Raising a lower bound one operator at a time: 6 electrons in 5 orbitals of formamidine, with one electron removed

Formamidine (CH₄N₂, SMILES NC=N, with its heavy atoms numbered from the left). Bond lengths in Å: C–N3 1.26; C–H6 1.09. We keep 6 electrons in 5 localized RHF/cc-pVDZ orbitals, and freeze the other 18. Filled in the mean field: 1 = σ(C–H6), 2 = p(N1), 3 = π(C–N3). Empty: 4 = πx*(C–N3), 5 = σ*(C–H6).

Let a_p and b_p remove an up and a down electron from orbital p, and E_pq = a_p†a_q + b_p†b_q. Then H = Σ h_pq E_pq + ½ Σ (pq|rs) (E_pq E_rs − δ_qr E_ps) is defined by these rounded integrals, with h_pq = h_qp and (pq|rs) = (qp|rs) = (rs|pq). Any others are set to zero. That can drop small repulsion integrals, apart from their mean field, which we add to h. With that and the rounding, this H is only a model of the active space. Energies are in millihartree.
h11 = −2704, h22 = −2171, h33 = −2171, h44 = −1997, h55 = −1784, h14 = −3, h15 = −238, h23 = −129, h24 = −64, h34 = −221, h45 = 2
(11|11) = 714, (11|22) = 291, (11|33) = 356, (11|44) = 429, (11|55) = 646, (22|22) = 613, (22|33) = 264, (22|44) = 344, (22|55) = 290, (33|33) = 524, (33|44) = 483, (33|55) = 359, (44|44) = 518, (44|55) = 429, (55|55) = 639
(12|12) = 2, (13|13) = 13, (14|14) = 30, (15|15) = 154, (23|23) = 9, (24|24) = 50, (25|25) = 2, (34|34) = 134, (35|35) = 9, (45|45) = 22
(11|12) = −2, (11|15) = 15, (11|23) = 26, (11|24) = 42, (11|34) = 97, (22|14) = 2, (22|15) = 47, (22|23) = 9, (22|24) = −95, (22|34) = 54, (33|15) = 70, (33|23) = −10, (33|24) = 58, (33|34) = −58, (44|15) = 98, (44|23) = 9, (44|24) = 45, (44|34) = 16, (55|15) = 7, (55|23) = 25, (55|24) = 41, (55|34) = 91
(12|13) = 4, (12|14) = 7, (12|25) = 2, (12|35) = 3, (12|45) = 6, (13|14) = 19, (13|25) = 3, (13|35) = 9, (13|45) = 14, (14|25) = 5, (14|35) = 13, (14|45) = 23, (15|23) = 10, (15|24) = 15, (15|34) = 35, (23|24) = 4, (23|34) = 32, (24|34) = −5, (25|35) = 3, (25|45) = 5, (35|45) = 13

Here we take one electron away, and keep the same orbitals and geometry.

E₀ is the lowest energy of this finite-basis H for N↑ = 3 up and N↓ = 2 down electrons. Write u_p = a_p†a_p and d_p = b_p†b_p for the occupations. ⟨H⟩ is linear in the moments, the expectation values of normal-ordered products, which make up the reduced density matrices (RDMs). As H is real, we can take the state to be real, so that a product and its adjoint have the same moment. Minimizing ⟨H⟩ over all values of the moments that meet a chosen set of necessary conditions is a semidefinite program, and gives a lower bound (the variational 2-RDM method, or bootstrap).

The N-representability conditions that we impose are:
- Sum rules: ⟨(N↑ − 3)X⟩ = ⟨(N↓ − 2)X⟩ = 0, where X is 1, a_p†a_q or b_p†b_q.
- Box bounds: a product of occupations has a moment between 0 and 1, and any other moment is within ±0.5.
- ⟨A†A⟩ ≥ 0 for each single operator A that is a product of one or two creators or annihilators.
- The square O†O has ⟨O†O⟩ ≥ 0 for every real combination O of the operators in a chosen basis, so that their moment matrix ⟨A†B⟩ is positive semidefinite. It has a block for each way of changing N↑ and N↓: a†a (with b†b and 1), a†b, b†a, aa, ba, bb, a†a†, a†b†, b†b†, a, b, a† and b†. Complete blocks give the P (pair), Q (hole pair) and G (particle–hole) conditions.

This H is small enough to diagonalize, so we do that first. To make a trial state, we take the main kets of the exact lowest state, and optimize and round their amplitudes. This trial state, which we don't normalize, gives an upper bound. In its kets, pq creates the singlet pair a_p†b_q† + a_q†b_p†, pp creates a_p†b_p†, and a lone p creates a_p†.
ψ = 200|11 22 3⟩ − 184|11 33 2⟩ − 40|11 22 4⟩ + 29|11 24 3⟩ + 29|11 44 2⟩ + 21|11 33 4⟩ − 16|22 55 3⟩ + 15|33 55 2⟩ − 13|11 44 3⟩ + 10|15 22 3⟩ − 5|13 45 2⟩ − 5|15 22 4⟩ − 5|15 33 2⟩ − 5|22 44 3⟩ + 3|22 33 4⟩ + 3|22 55 4⟩ − 3|24 55 3⟩ + 3|33 44 2⟩ − 3|44 55 2⟩ − 2|23 45 1⟩
Its energy is U ≈ −8338.913. The orbitals hold 1.98, 1.52, 1.40, 0.08 and 0.02 electrons. By the gap we mean U minus the lower bound, and by a gain or loss a rise or fall of the lower bound. We also solve with complete blocks beforehand, and use that bound and E₀ to judge our progress and decide when to stop.

We start from 50 operators, and add 35 by a quick search that, after each solve, takes the candidate with the highest estimated gain per operator. That gives this basis:
Complete blocks: a†b, ba
Block a†a: a1†a4, a1†a5, u2, a2†a3, a2†a4, a3†a2, a3†a4, a4†a2, a4†a3, u4, a5†a1, b1†b3, b1†b4, b1†b5, d2, b2†b3, b2†b4, b3†b2, d3, b4†b2, b4†b3, b5†b3, b5†b4
Block bb: b5b1, b3b2, b4b2, b4b3
Block a†a†: all but a1†a3†, a2†a5†, a3†a5† and a4†a5†
Block a†b†: a1†b1†, a5†b5†
The bound is then −8361.41.

At each step we look for single operators or small groups that would rule out the current minimizer, and shortlist them, mainly by cheap estimates that use ψ. We try each candidate by solving again, and keep the one that raises the bound most per operator. Those that we show or work through are picked afterwards: the winner, and a sample that favours large gains and violations. Choices are made before rounding, and ties or very near ties are broken arbitrarily. Gains, losses and computed bounds follow from the rounded gaps, so a very small gain or loss shows as zero. Moments, matrix entries, weights and other diagnostics are each rounded from unrounded values, so they can disagree in the last digits, or show as zero when small. Numbers are computed in floating point unless they are called proved. Proved bounds are rounded outwards, and the windows between them come from the printed numbers. By the minimizer we mean the optimal moments, taken near their analytic centre if they aren't unique.

The dual solution is a certificate: it writes ⟨H⟩ as the bound plus nonnegative terms, such as weighted squares. A term's slack is its value in ψ, so the slacks add up to the gap and show where the bound, or ψ, falls short. In a tight certificate, an operator's square can therefore have a large weight only if the operator nearly annihilates ψ. A certificate's split into squares isn't unique, so squares that we quote in different places can come from different splits. In tables, O combines the new operators, and perhaps some already in the basis, so that its square has a negative average at the minimizer.

Step 1. The gap is 22.50. We try 30 candidates, and show 6.
Terms with most slack, taking at most one from each block: the square of a1†b3 + 0.96 a1†b2 + 0.17 a3†b5 + 0.14 a2†b5 + … with weight 118 has 4.0; the square of b5a5 − 0.84 b1a5 + 0.77 b4a4 − 0.49 b5a1 + … with weight 163 has 2.8.
add | O | ⟨O†O⟩ | in ψ | gain
1 | a1†a5 + 0.7 d3 + 0.6 d2 + 0.2 b4†b3 − 0.7 | −0.021 | 0.016 | 4.74
b1†b2 | b1†b2 + b1†b4 | −0.85 | 0.008 | 1.41
d5 | b2†b4 + d5 | −0.80 | 0.034 | 1.01
b5b2 | b5b1 − b5b2 | −0.30 | 0.005 | 0.25
a2†b2†, a4†b2† | a2†b2† − 0.2 a4†b2† | −0.023 | 0.0040 | 5.12
b1†b2†, b1†b4† | b1†b2† − b1†b4† | −0.81 | 0.013 | 0.81
We keep the constant.

Step 2. The gap is 17.76. We try 29 candidates, and show 7.
Slack in each block or other part of the certificate, leaving out any that rounds to zero: box bounds 0.9, single operators 1.6, a†a 4.1, a†b 5.3, ba 5.0, bb 0.2, a†a† 0.2, a†b† 0.5.
The minimizer has ⟨a1†b1†b3a4⟩ = −0.07 (−0.01 in ψ; coefficient 38 in ⟨H⟩, counting every term with this moment) and ⟨a1†b1†b2a4⟩ = −0.04 (0.01 in ψ; coefficient 14 in ⟨H⟩). For A = a1†b1†, B = a4†b2† and C = a4†b3†,
⟨A†A⟩ = 1 − ⟨u1⟩ − ⟨d1⟩ + ⟨u1d1⟩ = 0.01
⟨A†B⟩ = ⟨a1†b1†b2a4⟩ = −0.04, ⟨B†B⟩ = 1 − ⟨u4⟩ − ⟨d2⟩ + ⟨u4d2⟩ = 0.46
⟨A†C⟩ = ⟨a1†b1†b3a4⟩ = −0.07, ⟨B†C⟩ = −⟨b2†b3⟩ + ⟨u4b2†b3⟩ = −0.45, ⟨C†C⟩ = 1 − ⟨u4⟩ − ⟨d3⟩ + ⟨u4d3⟩ = 0.51
So O = A + 0.6B + 0.6C has ⟨O†O⟩ = −0.10, against 0.019 in ψ.
Adding a4†b2† and a4†b3† gains 2.36, and separately they gain 0.30 and 1.61.
Other candidates:
add | O | ⟨O†O⟩ | in ψ | gain
u5 | u5 + 0.9 a3†a4 | −0.058 | 0.032 | 0.37
d1 | b2†b4 − 0.8 d1 + 0.5 | −0.60 | 0.067 | 2.02
b5†b1 | a1†a5 + 0.5 a3†a4 + 0.2 b4†b3 + 0.14 b5†b1 | −0.0080 | 0.0087 | 2.21
d5 | b2†b4 + d5 | −0.80 | 0.034 | 1.22
a4†b2† | a1†b1† + 0.1 a4†b2† + 0.1 a5†b5† | −0.0029 | 0.0071 | 0.30
b1†b2†, b1†b4† | b1†b2† − b1†b4† | −0.80 | 0.013 | 0.80
We keep b5†b1, which moves an electron from σ(C–H6) to σ*(C–H6). To see why a1†a5 and b5†b1 go together, note that a1†a5|22 55 3⟩ = b5†b1|11 22 3⟩. These kets have amplitudes −16 and 200 in ψ, so they cancel in a1†a5 + 0.08 b5†b1. Its square averages to 0.0023 in ψ, against 0.0087 for a1†a5 alone. The new certificate has b5†b1 in the square of a1†a5 + 0.69 b1†b5 + 0.35 a3†a4 + 0.13 b5†b1 + …, with weight 176, and its cross terms with b5†b1 supply 16 of the coefficient 70 of ⟨a3†b1†b5a4⟩ in ⟨H⟩.

Step 3. The gap is 15.55. We try 29 candidates, and show 10.
Terms with most slack: the square of a1†b3 + 0.76 a1†b2 − 0.19 a4†b5 − 0.18 a3†b1 + … with weight 101 has 2.8; the square of b4a4 + 0.97 b5a5 − 0.42 b5a1 + 0.34 b3a4 + … with weight 151 has 2.3.
The minimizer has ⟨d1b2†b4⟩ = 0.5 (0.08 in ψ; coefficient 70 in ⟨H⟩), ⟨d1⟩ = 0.98, ⟨d2⟩ = 0.53, ⟨d4⟩ = 0.03, ⟨d1d2⟩ = 0.52, ⟨d1d4⟩ = 0.03 and ⟨b2†b4⟩ = 0.08. For O = b1†b2† − b1†b4†,
⟨O†O⟩ = [1 − ⟨d1⟩ − ⟨d2⟩ + ⟨d1d2⟩] + [1 − ⟨d1⟩ − ⟨d4⟩ + ⟨d1d4⟩] − 2[⟨d1b2†b4⟩ − ⟨b2†b4⟩] = 0.01 + 0.02 − 0.84 = −0.81, against 0.013 in ψ.
Adding b1†b2† and b1†b4† gains 0.81.
Other candidates:
add | O | ⟨O†O⟩ | in ψ | gain
u1 | a3†a4 − 0.9 u1 + 1 | −0.060 | 0.026 | 0.26
a4†a1 | b1†b4 + 0.1 a4†a1 | −0.0030 | 0.0063 | 0.41
d1 | b2†b4 − 0.8 d1 + 0.5 | −0.60 | 0.067 | 1.64
b1†b2 | b1†b2 + b1†b4 | −0.84 | 0.008 | 1.38
b5†b2 | b5†b4 − 0.6 b5†b2 | −0.38 | 0.12 | 0.92
d5 | b2†b4 + d5 | −0.80 | 0.034 | 0.93
a4†b2†, a4†b3† | a1†b1† + 0.6 a4†b2† + 0.6 a4†b3† | −0.11 | 0.019 | 2.72
a4†b2†, a4†b3†, a4†b4† | a1†b1† + 0.6 a4†b2† + 0.6 a4†b3† + 0.1 a4†b4† | −0.13 | 0.008 | 4.42
a4†b3† | a1†b1† + 0.1 a4†b3† + 0.1 a5†b5† | −0.010 | 0.0049 | 1.76
We keep a4†b3†, which puts a pair into π(C–N3) and πx*(C–N3). The new certificate has a4†b3† in the square of a1†b1† + 0.1 a5†b5† + 0.06 a4†b3†, with weight 370, and its cross terms with a4†b3† supply 4.5 of the coefficient 26 of ⟨a4†b3†b5a5⟩ in ⟨H⟩.

Step 4. The gap is 13.79. We try 29 candidates.
As a check, we then solve for each operator not yet in block a†a, with these gains: u1 → 0.21; a1†a2 → 0.01; a1†a3 → 0.10; a2†a1 → 0.04; a2†a5 → 0.02; a3†a1 → 0.22; u3 → 1.01; a3†a5 → 0.09; a4†a1 → 0.24; a4†a5 → 0.25; a5†a2 → 0.03; a5†a3 → 0.16; a5†a4 → 0.01; u5 → 0.18; d1 → 1.73; b1†b2 → 1.38; b2†b1 → 0.45; b2†b5 → 0.30; b3†b1 → 0.23; b3†b4 → 1.07; b3†b5 → 0.06; b4†b1 → 0.17; d4 → 1.46; b4†b5 → 0.04; b5†b2 → 0.97; d5 → 0.95.
The best of these is also the best of our candidates. We keep d1, which counts the down electrons in σ(C–H6). Note that d1|11 22 3⟩ = |11 22 3⟩. So this ket of ψ is annihilated by d1 − 1. Its square averages to 0.009 in ψ, against 1.0 for d1 alone. The new certificate has d1 in the square of a1†a5 − 0.9 d1 + 0.84 b1†b5 + 0.7 + …, with weight 52.

Step 5. The gap is 12.06. We try 31 candidates, and show 9.
The minimizer has ⟨b1†b2⟩ = 0.14 (0.00 in ψ; coefficient 0 in ⟨H⟩), ⟨d1⟩ = 0.98, ⟨d2⟩ = 0.54, ⟨d3⟩ = 0.43, ⟨d1d3⟩ = 0.42, ⟨d2d3⟩ = 0.01 and ⟨d3b1†b2⟩ = −0.04. For O = b1†b3† + 0.9 b2†b3†,
⟨O†O⟩ = [1 − ⟨d1⟩ − ⟨d3⟩ + ⟨d1d3⟩] + 0.81[1 − ⟨d2⟩ − ⟨d3⟩ + ⟨d2d3⟩] + 1.8[⟨d3b1†b2⟩ − ⟨b1†b2⟩] = 0.01 + 0.03 − 0.32 = −0.28, against 0.025 in ψ.
Adding b1†b3† and b2†b3† gains 0.24.
Other candidates:
add | O | ⟨O†O⟩ | in ψ | gain
a4†a1 | b1†b4 + 0.1 a1†a4 + 0.08 a4†a1 | −0.0024 | 0.0037 | 0.13
a5†a3 | b1†b3 + 0.6 a1†a4 − 0.4 b5†b4 + 0.1 a5†a3 + 0.1 b5†b3 | −0.0045 | 0.019 | 0.20
b2†b5 | b1†b5 + b2†b5 | −0.33 | 0.012 | 0.31
b5b2 | b5b1 − b5b2 | −0.34 | 0.005 | 0.27
a3†b2† | a1†b1† + 0.4 a3†b2† + 0.1 a5†b5† + 0.06 a4†b3† | −0.0040 | 0.0053 | 0.26
a4†b1†, a4†b2† | a4†b1† + 0.7 a4†b2† + 0.6 a4†b3† | −0.19 | 0.018 | 1.07
a4†b2† | a1†b1† + 0.7 a4†b2† + 0.6 a4†b3† | −0.083 | 0.022 | 0.84
a4†b4† | a1†b1† + 0.1 a4†b4† + 0.1 a5†b5† | −0.0035 | 0.0065 | 1.44
We keep a4†b4†, which puts a pair into πx*(C–N3).

Step 6. The gap is 10.62. We try 30 candidates, and show 8.
Terms with most slack: the square of b1†b5 + a2†a4 + 0.94 a1†a5 + 1.02 + … with weight 81 has 1.3; the square of b5a4 + 0.81 b4a5 + 0.55 b3a5 + 0.38 b1a4 + … with weight 72 has 1.2.
The off-diagonal moments that lower the minimizer's energy most, relative to ψ, are ⟨u5a3†a4⟩ = −0.06 (0.00 in ψ; coefficient 156 in ⟨H⟩), ⟨b1†b5⟩ = 0.048 (0.036 in ψ; coefficient −476 in ⟨H⟩), ⟨a1†b1†b5a5⟩ = −0.097 (−0.080 in ψ; coefficient 308 in ⟨H⟩) and ⟨a1†b3†b4a5⟩ = −0.037 (−0.012 in ψ; coefficient 70 in ⟨H⟩).
The minimizer has ⟨b1†b2⟩ = 0.13 (0.00 in ψ; coefficient 0 in ⟨H⟩), ⟨d2⟩ = 0.55, ⟨d3⟩ = 0.43, ⟨d1d2⟩ = 0.54, ⟨d2d3⟩ = 0.00 and ⟨d3b1†b2⟩ = −0.04. For O = b1†b2 + 0.6 d3 + 0.5 d2 − 0.6,
⟨O†O⟩ = [⟨d2⟩ − ⟨d1d2⟩] + 0.36⟨d3⟩ + 0.25⟨d2⟩ + 0.36 + 1.2⟨d3b1†b2⟩ − 1.2⟨b1†b2⟩ + 0.6⟨d2d3⟩ − 0.72⟨d3⟩ − 0.6⟨d2⟩ = 0.662 (diagonal) − 0.844 (cross terms) = −0.182, against 0.020 in ψ.
Adding b1†b2 gains 0.43.
Other candidates:
add | O | ⟨O†O⟩ | in ψ | gain
b2†b5 | b1†b5 + b2†b5 | −0.32 | 0.012 | 0.32
b3†b4 | b1†b5 + 0.9 b3†b4 + 0.1 a4†a3 + 0.1 a5†a1 − 0.1 b3†b2 | −0.013 | 0.010 | 0.84
b1†a4, b2†a1, b3†a1 | b1†a4 − 0.6 b2†a1 − 0.5 b3†a1 | −0.069 | 0.035 | 0.46
b5b2 | b5b1 − b5b2 | −0.34 | 0.005 | 0.26
a2†b2† | a2†b2† + 0.1 a4†b3† | −0.0060 | 0.0023 | 1.05
a3†b2† | a1†b1† + 0.8 a3†b2† + 0.1 a4†b4† + 0.1 a5†b5† | −0.016 | 0.0046 | 0.63
a4†b2† | a1†b1† + 0.7 a4†b2† + 0.6 a4†b3† | −0.11 | 0.022 | 1.15
We keep a4†b2†, which puts a pair into p(N1) and πx*(C–N3). The operator a4†b2† + 0.9 a4†b3† puts an electron into the combination of orbitals φ2 + 0.9φ3 (where φ_p is orbital p), which already holds 0.95 down electrons. So its square averages to only 0.021 in ψ, against 0.44 for a4†b2† alone. The new certificate has a4†b2† in the square of a1†b1† + 0.1 a5†b5† + 0.05 a4†b3† + 0.018 a4†b2† + …, with weight 454, and its cross terms with a4†b2† supply 1.6 of the coefficient 10 of ⟨a4†b2†b5a5⟩ in ⟨H⟩.

Step 7. The gap is 9.47. We try 29 candidates, and show 7.
(a) The minimizer has ⟨u2d2⟩ = 0.521 (0.530 in ψ). For A = a2†b2† and B = a4†b2†,
⟨A†A⟩ = 1 − ⟨u2⟩ − ⟨d2⟩ + ⟨u2d2⟩ = 0
⟨A†B⟩ = −⟨a2†a4⟩ + ⟨d2a2†a4⟩ = 0.058, ⟨B†B⟩ = 1 − ⟨u4⟩ − ⟨d2⟩ + ⟨u4d2⟩ = 0.44
So O = A − 0.1B has ⟨O†O⟩ = −0.0072, against 0.0014 in ψ.
Adding a2†b2† gains 1.21.
(b) The minimizer has ⟨d5b1†b2⟩ = 0.19 (0.00 in ψ; coefficient 0 in ⟨H⟩), ⟨d1d5⟩ = 0 and ⟨d2d5⟩ = 0.00. For O = b5b1 − b5b2,
⟨O†O⟩ = ⟨d1d5⟩ + ⟨d2d5⟩ − 2⟨d5b1†b2⟩ = 0.00 + 0.00 − 0.38 = −0.38, against 0.005 in ψ.
Adding b5b2 gains 0.32.
Gains from other candidates: u5 → 0.19; b2†b5 → 0.33; b3†b4 → 0.87; a1†a3† → 0.00; b1†b3† and b2†b3† → 0.30.
We keep a2†b2†, which puts a pair into p(N1). Note that a2†b2†|11 33 4⟩ = −a4†b2†|11 33 2⟩. These kets have amplitudes 21 and −184 in ψ, so they cancel in a2†b2† − 0.11 a4†b2†. Its square averages to 0.0013 in ψ, against 0.0077 for a2†b2† alone. The new certificate has a2†b2† in the square of a2†b2† − 0.1 a4†b2† + 0.04 a4†b4† + …, with weight 331, and its cross terms with a2†b2† supply −66 of the coefficient −190 of ⟨d2a2†a4⟩ in ⟨H⟩.

Step 8. The gap is 8.26. We try 29 candidates, and show 7.
The minimizer has ⟨b1†b2⟩ = 0.0811 (0.00 in ψ; coefficient 0 in ⟨H⟩), ⟨u4⟩ = 0.0567, ⟨d1⟩ = 0.9865, ⟨u4d1⟩ = 0.0431, ⟨d1d2⟩ = 0.530 and ⟨u4b1†b2⟩ = 0.005. For O = d1 + 0.2 u4 + 0.2 b2†b1 − 1,
⟨O†O⟩ = ⟨d1⟩ + 0.04⟨u4⟩ + 0.04[⟨d1⟩ − ⟨d1d2⟩] + 1 + 0.4⟨u4d1⟩ − 2⟨d1⟩ + 0.08⟨u4b1†b2⟩ − 0.4⟨u4⟩ − 0.4⟨b1†b2⟩ = 2.0070 (diagonal) − 2.0105 (cross terms) = −0.0035, against 0.029 in ψ.
Adding b2†b1 gains 0.15.
Other candidates:
add | O | ⟨O†O⟩ | in ψ | gain
b1†b2, d5 | b1†b2 − 0.9 d5 | −0.19 | 0.013 | 0.89
b2†b5 | b1†b5 + b2†b5 | −0.20 | 0.012 | 0.16
b3†b4 | b1†b5 + 0.8 b3†b4 + 0.1 a4†a3 + 0.1 a5†a1 − 0.1 b3†b2 | −0.011 | 0.0082 | 0.95
b1†a5, b2†a3, b3†a3 | b1†a5 − 0.6 b3†a3 − 0.5 b2†a3 | −0.061 | 0.036 | 0.30
b5b2 | b5b1 − b5b2 | −0.22 | 0.005 | 0.16
a3†b3† | a3†b3† − 0.2 a4†b3† + 0.06 a4†b4† | −0.0052 | 0.0040 | 0.87
We keep b3†b4, which moves an electron from πx*(C–N3) to π(C–N3). Since b3†b4 takes an electron from the nearly empty πx*(C–N3), it nearly annihilates ψ, and its square averages to only 0.024 there. The new certificate has b3†b4 in the square of a3†a4 + 0.64 b2†b4 + 0.59 b3†b4 − 0.37 d3 + …, with weight 188, and its cross terms with b3†b4 supply 220 of the coefficient 268 of ⟨a3†b4†b3a4⟩ in ⟨H⟩.

Step 9. The gap is 7.31. We try 29 candidates, and show 9.
Terms with most slack: the square of b5a4 + 0.88 b3a5 + 0.79 b4a5 + 0.66 b2a5 + … with weight 38 has 1.2; the square of a1†a5 + 0.95 b1†b5 + 0.51 a3†a4 + 0.47 a2†a4 + … with weight 186 has 0.6.
The minimizer has ⟨d5b1†b2⟩ = 0.11 (0.00 in ψ; coefficient 0 in ⟨H⟩), ⟨d1d5⟩ = 0 and ⟨d2d5⟩ = 0.00. For O = b5b1 − b5b2,
⟨O†O⟩ = ⟨d1d5⟩ + ⟨d2d5⟩ − 2⟨d5b1†b2⟩ = 0.00 + 0.00 − 0.22 = −0.22, against 0.005 in ψ.
Adding b5b2 gains 0.15.
Other candidates:
add | O | ⟨O†O⟩ | in ψ | gain
u5 | u5 + 0.8 a3†a4 | −0.058 | 0.027 | 0.18
b1†b2 | b1†b2 + 0.6 d3 + 0.5 d2 − 0.6 | −0.11 | 0.020 | 0.45
b1†b2, d5 | b1†b2 − d5 | −0.21 | 0.014 | 1.07
b2†b5 | b1†b5 + b2†b5 | −0.20 | 0.012 | 0.15
d4 | d4 − 0.7 d1 + 0.7 d2 + 0.7 d3 + 0.55 a1†a5 − 0.4 u4 | −0.0010 | 0.011 | 0.54
b1†a5, b2†a3, b3†a3 | b1†a5 − 0.6 b3†a3 − 0.5 b2†a3 | −0.058 | 0.036 | 0.21
a1†a3† | a1†a4† − 0.9 a1†a3† | −0.094 | 0.0061 | 0.00
a3†b3† | a3†b3† + 0.4 a1†b1† − 0.2 a4†b3† + 0.1 a4†b4† | −0.0056 | 0.0059 | 0.84
We keep a3†b3†, which puts a pair into π(C–N3).

Step 10. The gap is 6.47. We try 30 candidates, and show 7.
add | O | ⟨O†O⟩ | in ψ | gain
b2†b5 | b1†b5 + b2†b5 | −0.21 | 0.012 | 0.17
b5b2 | b5b1 − b5b2 | −0.23 | 0.005 | 0.16
a1†a3† | a1†a4† − 0.9 a1†a3† | −0.10 | 0.006 | 0.00
a2†b3† | a2†b3† − 0.9 a3†b3† + 0.5 a1†b1† + 0.4 a4†b3† | −0.0066 | 0.0042 | 0.21
a2†b4† | a3†b3† + 0.4 a2†b4† − 0.2 a4†b3† + 0.1 a4†b4† | −0.0031 | 0.0014 | 0.60
b1†b3†, b2†b3† | b1†b3† + 0.9 b2†b3† | −0.18 | 0.025 | 0.14
b1†, b2†, b3† | b1† + 0.6 b2† + 0.5 b3† | −0.088 | 0.040 | 0.08
We keep a2†b4†, which puts a pair into p(N1) and πx*(C–N3).

Steps 11 to 17, showing only what we keep:
step | gap | add | O | ⟨O†O⟩ | in ψ | gain
11 | 5.87 | b1†b2 | b1†b2 + 0.6 d3 + 0.5 d2 − 0.6 | −0.10 | 0.020 | 0.37
12 | 5.50 | d4 | (no short one found with round coefficients and a sizeable violation) | – | – | 0.23
13 | 5.27 | a4†a5 | a4†a5 − 0.6 b1†b2 − 0.4 b5†b4 | −0.0048 | 0.010 | 0.16
14 | 5.11 | u3 | (no short one found with round coefficients and a sizeable violation) | – | – | 0.31
15 | 4.80 | u1 | a3†a4 + d1 − 0.9 u1 | −0.079 | 0.024 | 0.36
16 | 4.44 | a5†b1† | a5†b1† + 0.9 a2†b2† + 0.4 a3†b3† | −0.021 | 0.0061 | 0.15
17 | 4.29 | a2†a1 | a4†a5 − 0.8 b1†b2 + 0.5 a2†a1 − 0.4 b5†b4 | −0.0025 | 0.010 | 0.12

With 17 operators added, the bound is −8343.08 and the gap is 4.17. We stop here to keep the program small.

Gains from completing one block: a†a → 1.13; b†a → 0.41; aa → 0.00; bb → 0.01; a†a† → 0.07; a†b† → 0.59; b†b† → 0.00.
Completing every block, which gives all of P, Q and G, would leave a gap of 2.525. Adding the T1 and T2 conditions as well, ⟨O†O + OO†⟩ ≥ 0 for every cubic O, would leave 0.555.

The sum-of-squares certificate for the conditions that we chose, rounded to rational numbers and verified in exact arithmetic, proves E₀ ≥ −8343.09. These are some of its main squares:
weight | operator | slack
457 | a1†a5 + 0.57 b1†b5 + 0.25 u4 − 0.52 + … | 0.31
283 | u3 + 0.71 u2 + 0.69 u4 − 2.14 + … | 0.34
209 | b4a4 + 0.26 b5a5 + 0.21 b3a3 − 0.2 b2a4 + … | 0.12
181 | a3†a4 + 0.72 b3†b4 − 0.32 d3 + 0.29 a2†a3 + … | 0.13
90 | d1 − 0.93 u1 + 0.53 d2 − 0.68 + … | 0.18
54 | b4a3 + 0.89 b3a4 − 0.74 b2a4 − 0.68 b3a3 + … | 0.04
Since a1†a5 takes an electron from the nearly empty σ*(C–H6), it nearly annihilates ψ, and its square averages to only 0.0087 there.

With the trial state, we have proved −8343.09 ≤ E₀ ≤ −8338.91, a window of 4.18. Our earlier diagonalization gave E₀ ≈ −8339.47, so the lower bound is off by 3.62 and the upper by 0.56.